Counting the levels of a Klapisch-type model potential

In the continuum in three dimensions, H = −½∇² + V(r) in atomic units, with V(r) = −(1 + 4e^(−4r) + 2r e^(−2r))/r. For E = −0.0053, −0.009 and −0.02, limit the number N(ℓ) of levels below E with angular momentum ℓ, and the total Σ(2ℓ + 1)N(ℓ).

Limits and their constants are rounded outwards to the digits shown (lower ones down, upper ones up), before being turned into whole counts; bounds on q may have an extra margin. The tables' limits and the percentages come from the printed numbers.

In t = ln r, N(ℓ) counts the levels of −d²/dt² − q below −λ², where λ = ℓ + ½ and q = r²(E − V)/0.5. At E = −0.0053, q = r(2 − 0.0106r + 4r e^(−2r) + 8e^(−4r)), which peaks at r ≈ 94 and vanishes at 189. As q ≤ 94.34 ≤ 10.5², only ℓ ≤ 9 can count (Hardy). Each nodal interval needs its own share of ∫q₊^p dt, where q₊ = max(q, 0) (Bargmann for p = 1, otherwise Glaser–Martin–Grosse–Thirring):
∫q₊ dt ≈ 191.68, times 1/2, gives N ≤ 95.84/λ
∫q₊² dt ≈ 11875, times 3/16, gives N ≤ 2227/λ³
∫q₊⁴ dt ≈ 7.2420×10⁷, times 945/8192, gives N ≤ 8355000/λ⁷
∫√q₊ dt ≈ 32.593, times 2/π, gives N ≤ 20.75, as V is monotonic (Calogero–Cohn)
Solvable wells in t, with y ∝ r^b, give both limits. Morse's c + A(2y − y²) has ⌈(√A − √(λ² − c))/|b| − ½⌉ levels. A negative count means none. Interval arithmetic proves:
(a) Aimed at ℓ = 0, y = r/94 allows q ≥ 94(2y − y²), so N ≥ ⌈9.195 − λ⌉.
(b) Aimed at ℓ = 6, y = r/94 allows q ≤ 3.39 + 91(2y − y²), so N ≤ ⌈9.040 − √(λ² − 3.39)⌉ for λ² > 3.39.
(c) Aimed at ℓ = 0, y = (r/87)^(3/4) allows q ≤ 96(2y − y²), so N ≤ ⌈12.564 − 4λ/3⌉.
The table has the three integral limits that depend on λ, which are to be rounded down, and the lettered ones, which are to be rounded up. Then come the range that all the limits prove, Calogero and Cohn's included, and the true N from a validated node count.
ℓ | p=1 | p=2 | p=4 | (a) | (b) | (c) | proved | N
0 | 191.7 | 17900 | 1070000000 | 8.69 | none | 11.90 | 9–12 | 10
1 | 63.9 | 660 | 489000 | 7.69 | none | 10.57 | 8–11 | 8
2 | 38.4 | 143 | 13700 | 6.69 | 7.35 | 9.24 | 7–8 | 7
3 | 27.4 | 51.95 | 1300 | 5.69 | 6.07 | 7.90 | 6–7 | 6
4 | 21.3 | 24.5 | 224 | 4.69 | 4.94 | 6.57 | 5 | 5
5 | 17.5 | 13.4 | 54.9 | 3.69 | 3.86 | 5.24 | 4 | 4
6 | 14.8 | 8.11 | 17.1 | 2.69 | 2.81 | 3.90 | 3 | 3
7 | 12.8 | 5.28 | 6.26 | 1.69 | 1.77 | 2.57 | 2 | 2
8 | 11.3 | 3.63 | 2.61 | 0.69 | 0.75 | 1.24 | 1 | 1
9 | 10.1 | 2.60 | 1.20 | −0.31 | −0.27 | −0.10 | 0 | 0
The total, 286, is bracketed by 9 + 24 + 35 + 42 + 45 + 44 + 39 + 30 + 17 = 285 and 12 + 33 + 40 + 49 + 45 + 44 + 39 + 30 + 17 = 309. For ℓ ≤ 9, Bargmann alone allows 1874, and all the integrals 875. Numerically, as λ rises from ½, N drops at λ ≈ 0.74, 1.38, 2.23, 3.21, 4.21, 5.21, 6.21, 7.21, 8.21 and 9.21. These have Σλ ≈ 47.82 and Σλ³ ≈ 2212, which are 50% and 99% of their Lieb–Thirring limits, 95.84 and 2227.

At E = −0.009, q = r(2 − 0.018r + 4r e^(−2r) + 8e^(−4r)), which peaks at r ≈ 56 and vanishes at 111. As q ≤ 55.56 ≤ 7.5², only ℓ ≤ 6 can count. The integrals are about 114.11, 4123.1, 8709600 and 25.496, so N ≤ 57.06/λ, 773.1/λ³, 1005000/λ⁷ and 16.24.
(a) Aimed at ℓ = 4, y = r/56 allows q ≥ −1.82 + 57(2y − y²), so N ≥ ⌈7.049 − √(λ² + 1.82)⌉.
(b) Aimed at ℓ = 0, y = r/51 allows q ≥ 51(2y − y²), so N ≥ ⌈6.641 − λ⌉.
(c) Aimed at ℓ = 4, y = r/56 allows q ≤ 0.95 + 55(2y − y²), so N ≤ ⌈6.917 − √(λ² − 0.95)⌉ for λ² > 0.95.
(d) Aimed at ℓ = 0, y = (r/51)^(3/4) allows q ≤ 57(2y − y²), so N ≤ ⌈9.567 − 4λ/3⌉.
ℓ | p=1 | p=2 | p=4 | (a) | (b) | (c) | (d) | proved | N
0 | 114.2 | 6190 | 129000000 | 5.61 | 6.14 | none | 8.91 | 7–9 | 8
1 | 38.1 | 230 | 58900 | 5.03 | 5.14 | 5.78 | 7.57 | 6 | 6
2 | 22.9 | 49.5 | 1650 | 4.20 | 4.14 | 4.62 | 6.24 | 5 | 5
3 | 16.4 | 18.1 | 157 | 3.29 | 3.14 | 3.56 | 4.91 | 4 | 4
4 | 12.7 | 8.49 | 26.9 | 2.35 | 2.14 | 2.53 | 3.57 | 3 | 3
5 | 10.4 | 4.65 | 6.61 | 1.38 | 1.14 | 1.51 | 2.24 | 2 | 2
6 | 8.78 | 2.82 | 2.06 | 0.41 | 0.14 | 0.50 | 0.91 | 1 | 1
The total, 141, is bracketed by 7 + 18 + 25 + 28 + 27 + 22 + 13 = 140 and 9 + 18 + 25 + 28 + 27 + 22 + 13 = 142.

At E = −0.02, q = r(2 − 0.04r + 4r e^(−2r) + 8e^(−4r)), which peaks at r ≈ 25 and vanishes at 50.0. As q ≤ 25.01 ≤ 5.5², only ℓ ≤ 4 can count. The integrals are about 53.000, 841.16, 357250 and 17.790, so N ≤ 26.51/λ, 157.8/λ³, 41220/λ⁷ and 11.33.
(a) Aimed at ℓ = 0, y = r/25 allows q ≥ 25(2y − y²), so N ≥ ⌈4.500 − λ⌉.
(b) Aimed at ℓ = 3, y = r/25 allows q ≤ 1.01 + 24(2y − y²), so N ≤ ⌈4.399 − √(λ² − 1.01)⌉ for λ² > 1.01.
(c) Aimed at ℓ = 0, y = (r/25)^(3/4) allows q ≤ 0.01 + 25(2y − y²), so N ≤ ⌈37/6 − 4√(λ² − 0.01)/3⌉.
ℓ | p=1 | p=2 | p=4 | (a) | (b) | (c) | proved | N
0 | 53.1 | 1270 | 5280000 | 4.00 | none | 5.52 | 4–6 | 5
1 | 17.7 | 46.8 | 2420 | 3.00 | 3.29 | 4.18 | 3–4 | 4
2 | 10.7 | 10.1 | 67.6 | 2.00 | 2.11 | 2.84 | 2–3 | 3
3 | 7.58 | 3.69 | 6.41 | 1.00 | 1.05 | 1.51 | 1–2 | 2
4 | 5.90 | 1.74 | 1.11 | 0.00 | 0.02 | 0.17 | 0–1 | 1
The total, 55, is bracketed by 4 + 9 + 10 + 7 = 30 and 6 + 12 + 15 + 14 + 9 = 56.

Where the rounded working above lands on a short decimal, the bound is taken one unit further out, to allow for the digits not shown.